A correlation in the repulsive lattice gas on the medial martini lattice

The infinite medial martini lattice has sites A to F in each cell (x,y). The bonds are A–B, A–C, A–E(1,−1), A–F(0,−1), B–C, B–D, B–E, C–D, C–F, D–E, D–F, E–F(−1,0) and their translates, where a bare letter means cell 0. Each site holds n = 0 or 1 particles. The Boltzmann weight has a factor (1/2)^(nᵢnⱼ) for each bond and (1/2)^nᵢ for each site. Bound ⟨nᵢnⱼ⟩ on sites B and D, averaged over the lattice's symmetries, in any periodic Gibbs state.

Bounds are rounded outwards (lower ones down, upper ones up), and the gaps between them come from the printed numbers.

Averaging over lattice symmetries keeps a state Gibbs. In a Gibbs state any finite set of free sites has Boltzmann probabilities given its boundary (the Dobrushin–Lanford–Ruelle equations), but the boundary's distribution is unknown. So any quantity's average lies between its least and greatest conditional mean, and terms that average to zero by symmetry may be added to it first. The tables give these conditional means, with one boundary state for each distinct row of means, and in each ⟨X⟩ is the wanted average.

Let site 0 = B be free, with the boundary 1 = A, 2 = C, 3 = D, 4 = E. Take X = (n₀n₂ + n₀n₃)/2, Y = n₀, V = (n₂ + n₃)/2 and W = n₂n₃. By symmetry ⟨Y⟩ = ⟨V⟩ and ⟨X⟩ = ⟨W⟩.
boundary | odds 0:1 | X | Y | V | W | X + (1/19)(Y − V) − (1/36)(X − W) | X + (5/34)(Y − V) − (1/13)(X − W)
0000 | 2:1 | 0 | 1/3 | 0 | 0 | 0.018 | 5/102
0001 | 4:1 | 0 | 1/5 | 0 | 0 | 0.011 | 0.029
0010 | 4:1 | 1/10 | 1/5 | 1/2 | 0 | 0.081 | 0.048
0011 | 8:1 | 1/18 | 1/9 | 1/2 | 0 | 0.034 | −0.006
0110 | 8:1 | 1/9 | 1/9 | 1 | 1 | 0.089 | 0.049
0111 | 16:1 | 1/17 | 1/17 | 1 | 1 | 0.035 | −0.007
1001 | 8:1 | 0 | 1/9 | 0 | 0 | 0.006 | 0.016
1011 | 16:1 | 1/34 | 1/17 | 1/2 | 0 | 125/23256 | −0.038
1111 | 32:1 | 1/33 | 1/33 | 1 | 1 | 0.006 | −0.038
X + (1/19)(Y − V) − (1/36)(X − W) is least at 1011, so ⟨X⟩ ≥ 125/23256. X + (5/34)(Y − V) − (1/13)(X − W) is greatest at 0000, so ⟨X⟩ ≤ 5/102.

Let sites 0 = A and 1 = B be free, with the boundary 2 = C, 3 = E(1,−1), 4 = F(0,−1), 5 = D, 6 = E. Take X = n₁n₂, Y = n₁, V = n₂ and W = (n₁n₅ + n₂n₅)/2. By symmetry ⟨Y⟩ = ⟨V⟩ and ⟨X⟩ = ⟨W⟩.
boundary | odds 00:01:10:11 | X | Y | V | W | X + (3/37)(Y − V) − (5/37)(X − W) | X + (5/34)(Y − V) − (5/32)(X − W)
00000 | 8:4:4:1 | 0 | 5/17 | 0 | 0 | 0.024 | 0.043
00001 | 16:4:8:1 | 0 | 5/29 | 0 | 0 | 15/1073 | 0.025
00010 | 16:4:8:1 | 0 | 5/29 | 0 | 5/58 | 0.026 | 0.039
00011 | 32:4:16:1 | 0 | 5/53 | 0 | 5/106 | 0.014 | 0.021
00100 | 16:8:4:1 | 0 | 9/29 | 0 | 0 | 0.025 | 0.046
00101 | 32:8:8:1 | 0 | 9/49 | 0 | 0 | 0.015 | 0.027
00110 | 32:8:8:1 | 0 | 9/49 | 0 | 9/98 | 0.027 | 0.041
00111 | 64:8:16:1 | 0 | 9/89 | 0 | 9/178 | 0.015 | 0.023
01100 | 32:16:4:1 | 0 | 17/53 | 0 | 0 | 0.026 | 5/106
01101 | 64:16:8:1 | 0 | 17/89 | 0 | 0 | 0.015 | 0.028
01110 | 64:16:8:1 | 0 | 17/89 | 0 | 17/178 | 0.028 | 0.043
01111 | 128:16:16:1 | 0 | 17/161 | 0 | 17/322 | 0.016 | 0.024
10000 | 32:8:8:1 | 9/49 | 9/49 | 1 | 0 | 0.093 | 0.035
10001 | 64:8:16:1 | 9/89 | 9/89 | 1 | 0 | 0.015 | −0.047
10010 | 64:8:16:1 | 9/89 | 9/89 | 1 | 49/89 | 0.089 | 0.039
10011 | 128:8:32:1 | 9/169 | 9/169 | 1 | 89/169 | 0.040 | −0.012
10100 | 64:16:8:1 | 17/89 | 17/89 | 1 | 0 | 0.100 | 0.042
10101 | 128:16:16:1 | 17/161 | 17/161 | 1 | 0 | 0.019 | −0.042
10110 | 128:16:16:1 | 17/161 | 17/161 | 1 | 89/161 | 0.094 | 0.044
10111 | 256:16:32:1 | 17/305 | 17/305 | 1 | 161/305 | 0.043 | −0.009
11100 | 128:32:8:1 | 33/169 | 33/169 | 1 | 0 | 0.104 | 0.046
11101 | 256:32:16:1 | 33/305 | 33/305 | 1 | 0 | 0.021 | −0.040
11110 | 256:32:16:1 | 33/305 | 33/305 | 1 | 169/305 | 0.096 | 0.047
11111 | 512:32:32:1 | 33/577 | 33/577 | 1 | 305/577 | 0.044 | −0.008
X + (3/37)(Y − V) − (5/37)(X − W) is least at 00001, so ⟨X⟩ ≥ 15/1073. X + (5/34)(Y − V) − (5/32)(X − W) is greatest at 01100, so ⟨X⟩ ≤ 5/106.

Let sites 0 = A, 1 = B and 2 = C be free, with the boundary 3 = E(1,−1), 4 = F(0,−1), 5 = D, 6 = E, 7 = F. Take X = n₁n₂, Y = (n₁n₅ + n₂n₅)/2, V = (n₀n₁ + n₀n₂)/2 and W = (n₁n₆ + n₂n₇)/2. By symmetry ⟨X⟩ = ⟨Y⟩ and ⟨V⟩ = ⟨W⟩.
boundary | X | Y | V | W | X − (2/13)(X − Y) − (5/24)(V − W) | X − (1/6)(X − Y) − (1/6)(V − W)
00000 | 9/185 | 0 | 9/185 | 0 | 0.031 | 0.032
00001 | 3/107 | 0 | 13/321 | 49/642 | 0.031 | 0.029
00011 | 9/553 | 0 | 17/553 | 89/553 | 0.041 | 0.035
00100 | 9/553 | 89/553 | 17/553 | 0 | 0.032 | 0.035
00101 | 1/113 | 43/339 | 25/1017 | 89/2034 | 0.030997 | 0.032
00111 | 9/1865 | 0.091 | 33/1865 | 0.091 | 0.033 | 0.031
01000 | 17/321 | 0 | 3/107 | 0 | 0.039 | 0.039
01001 | 17/553 | 0 | 13/553 | 89/1106 | 0.038 | 0.035
01011 | 17/945 | 0 | 17/945 | 23/135 | 0.047 | 0.040
01100 | 17/945 | 23/135 | 17/945 | 0 | 0.038 | 0.040
01101 | 17/1729 | 0.135 | 25/1729 | 23/494 | 0.036 | 0.036
01111 | 17/3153 | 0.0967 | 11/1051 | 0.0967 | 0.037 | 0.035
11000 | 33/593 | 0 | 9/593 | 0 | 0.044 | 26/593
11001 | 11/339 | 0 | 13/1017 | 0.083 | 0.042 | 0.039
11011 | 33/1729 | 0 | 17/1729 | 0.1764 | 0.051 | 0.0437
11100 | 33/1729 | 0.1764 | 17/1729 | 0 | 0.041 | 0.0437
11101 | 11/1051 | 0.140 | 25/3153 | 0.048 | 0.039 | 0.039
11111 | 33/5729 | 0.1007 | 33/5729 | 0.1007 | 0.040 | 0.037
X − (2/13)(X − Y) − (5/24)(V − W) is least at 00101, so ⟨X⟩ ≥ 0.0309. X − (1/6)(X − Y) − (1/6)(V − W) is greatest at 11000, so ⟨X⟩ ≤ 26/593.

Using every such identity gives a linear program for the boundary states' probabilities. Each row below adds one set of free sites, which replaces any that it contains. Gaps are relative to |⟨nᵢnⱼ⟩|, which is 0.0348 at the last row's midpoint.
region added | unknowns | ⟨nᵢnⱼ⟩ ≥ | ⟨nᵢnⱼ⟩ ≤ | gap | time
each single site | 20 | 0.023 | 0.040 | 49% | 0.02 s
B, C | 22 | 0.0334 | 0.0385 | 15% | 0.02 s
E(1,−1), A | 32 | 0.0337 | 0.0364 | 7.8% | 0.02 s
A, B | 64 | 0.03432 | 0.03504 | 2.1% | 0.04 s
B, C, D | 56 | 0.03432 | 0.03504 | 2.1% | 0.04 s
A, B, C | 44 | 0.03432 | 0.03504 | 2.1% | 0.03 s
A, B, C, D | 30 | 0.03432 | 0.03500 | 2.0% | 0.02 s
A, B, C, D, E | 40 | 0.03469 | 0.03486 | 0.49% | 0.03 s
A, B, C, D, E, F | 36 | 0.03472 | 0.03486 | 0.40% | 0.02 s
B(0,−1), C(0,−1), D(0,−1), F(0,−1), A, B, C | 80 | 0.034750 | 0.034762 | 0.034% | 0.1 s

In row 10, the range is [0.0319, 0.0431] from one region and its own symmetries alone, [0.0347, 0.0349] with identities between single sites and [0.0347, 0.0348] with those between pairs. The largest shifts, in total variation, that each neighbour alone can cause in a site's distribution sum to as much as 4×2/15 ≈ 0.533, so Dobrushin's criterion proves the Gibbs state unique. With the weight (1/2)^(nᵢnⱼ) changed to w^(nᵢnⱼ), row 10 gives [0.0121, 0.0122] at w = 1/5, [0.0211, 0.0213] at w = 1/3, [0.0524, 0.0525] at w = 2/3 and [0.0711, 0.0712] at w = 4/5.